A four-state model of the π population of N3 in nitrosoethylene, bounded by hand

Nitrosoethylene, C₂H₃NO, is the planar all-trans zigzag CH₂–CH–N–O, numbered 1 to 4 in that order. Its chain bonds lie in the yz plane at ±30° to +y, with the even atoms towards +z, and all its angles are 120°. It has C1–C2 = 1.34, C2–N3 = 1.41, N3–O4 = 1.21 and C–H = 1.09 Å. Take the Coulomb Hamiltonian Ĥ of 4 π electrons (26 more are frozen) in 4 orbitals: π₁² π₂² of Hartree–Fock (RHF) in cc-pVDZ, and the 2 virtual π combinations closest to the STO-3G space. A is the π population of N3, the number of electrons in its atomic orbital. Atomic orbitals are the valence STO-3G functions, projected on the active orbitals and Löwdin-orthogonalized.

Keep only the RHF determinant Φ and the normalized parts π₁² → π₃² of ĤΦ, π₁ → π₃ of AΦ and π₂² → π₃² of ĤΦ. In that order, rounding defines a finite model. With rows separated by semicolons, the energy above Φ's, in 0.01 Eh, is
H = [0, 12, 0, 8; 12, 88, 2, 7; 0, 2, 53, 7; 8, 7, 7, 71],
and A = 0.8472 + 0.01B, with
B = [0, 0, 54, 0; 0, −14, 54, 0; 54, 54, −7, 0; 0, 0, 0, 69].
Enclose ⟨B⟩ in the lowest eigenvector ψ of H, whose eigenvalue is E₀. Bounds are rounded outwards.

The bounds on s² and 2sΔ, and the second proof's energy U, are rounded up before they are used. Widths and the percentage come from the printed numbers.

Without its first row and column, H has Gershgorin discs that start at 88 − 2 − 7 = 79, 53 − 2 − 7 = 44 and 71 − 7 − 7 = 57. By interlacing, its second eigenvalue is at least β = 44. The discs of B give −115 ≤ B ≤ 101. A trial vector with mean energy U and variance σ² is within an angle of ψ whose sine s obeys s² ≤ σ²/(σ² + (β − U)²). If B has mean b and variance Δ² in it, splitting ψ along and across it gives b − 2sΔ − s²(b + 115) ≤ ⟨B⟩ ≤ b + 2sΔ + s²(101 − b).

Φ itself has U = b = 0, σ² = 12² + 8² = 208 and Δ² = 54² = 2916. So s² ≤ 208/(208 + 44²) ≈ 0.0971, 2sΔ ≤ 33.7, and ⟨B⟩ lies in [−45, 44].

First-order perturbation theory gives (1, −12/88, 0/53, −8/71), and 20 times that rounds to v = (20, −3, 0, −2). Then v·v = 413, Hv = (−52, −38, −20, −3) and Bv = (0, 42, 918, −138), so U = −920/413 ≈ −2.22760, σ² = 4557/413 − U² ≈ 6.0717, b = 150/413 ≈ 0.363 and Δ² = 863532/413 − b² ≈ 2091. So s² ≤ 6.0717/(6.0717 + 46.228²) ≈ 0.00284, 2sΔ ≤ 4.88, and ⟨B⟩ lies in [−5, 6].

Correcting each entry but the first by its residual over H_ii − U gives (20, −3 + 44.7/90.2, 20/55.2, −2 + 7.5/73.2), and 5 times that rounds to v = (100, −13, 2, −9). Then v·v = 10254, Hv = (−228, −3, 17, 84) and Bv = (108, 290, 4684, −621), so U = −23483/10254 ≈ −2.290131, σ² = 59338/10254 − U² ≈ 0.54212, b = 21987/10254 ≈ 2.144 and Δ² = 22421261/10254 − b² ≈ 2182. So s² ≤ 0.54212/(0.54212 + 46.29²) ≈ 0.000253, 2sΔ ≤ 1.49, and ⟨B⟩ lies in [0.6, 3.7].

A second proof needs no gap. If H + λB − L is positive, its mean in ψ gives λ⟨B⟩ ≥ L − E₀ ≥ L − U, with U = −2.2901 from the last v. Each L is just under the lowest eigenvalue of H + λB, found numerically, at the best of 12 round λ of each sign. For λ = 0.01 and L = −2.2817 that matrix is [2.2817, 12, 0.54, 8; 12, 90.1417, 2.54, 7; 0.54, 2.54, 55.2117, 7; 8, 7, 7, 73.9717]. Eliminating from the last row up, exactly but shown rounded, leaves [1.4165, 11.24295, −0.21705; 11.24295, 89.47928, 1.87758; −0.21705, 1.87758, 54.54928], then [1.41564, 11.25042; 11.25042, 89.41466], and finally 1.41564 − 11.25042²/89.41466 ≈ 8×10⁻⁵. All pivots are positive, so ⟨B⟩ ≥ (−2.2817 + 2.2901)/0.01 = 0.84.

For λ = −0.01 and L = −2.3219 that matrix is [2.3219, 12, −0.54, 8; 12, 90.4619, 1.46, 7; −0.54, 1.46, 55.3919, 7; 8, 7, 7, 72.6319]. Eliminating from the last row up, exactly but shown rounded, leaves [1.44074, 11.22899, −1.31101; 11.22899, 89.78727, 0.78537; −1.31101, 0.78537, 54.71727], then [1.40933, 11.24781; 11.24781, 89.77599], and finally 1.40933 − 11.24781²/89.77599 ≈ 0.0001. All pivots are positive, so ⟨B⟩ ≤ (−2.3219 + 2.2901)/(−0.01) = 3.18.

The second proof's interval is 1.3 times narrower than the first proof's best. Together they put ⟨B⟩ in [0.84, 3.18], and this model's ⟨A⟩ in [0.8556, 0.879]. Diagonalization (uncertified) gives E₀ = −2.2976, a second eigenvalue of 50.7 against β = 44, and ⟨B⟩ = 2.008, of whose size the width is 117%. With all ¹A′ states of these orbitals, ⟨A⟩ would be 0.899; the bounds cover neither the truncation nor the rounding.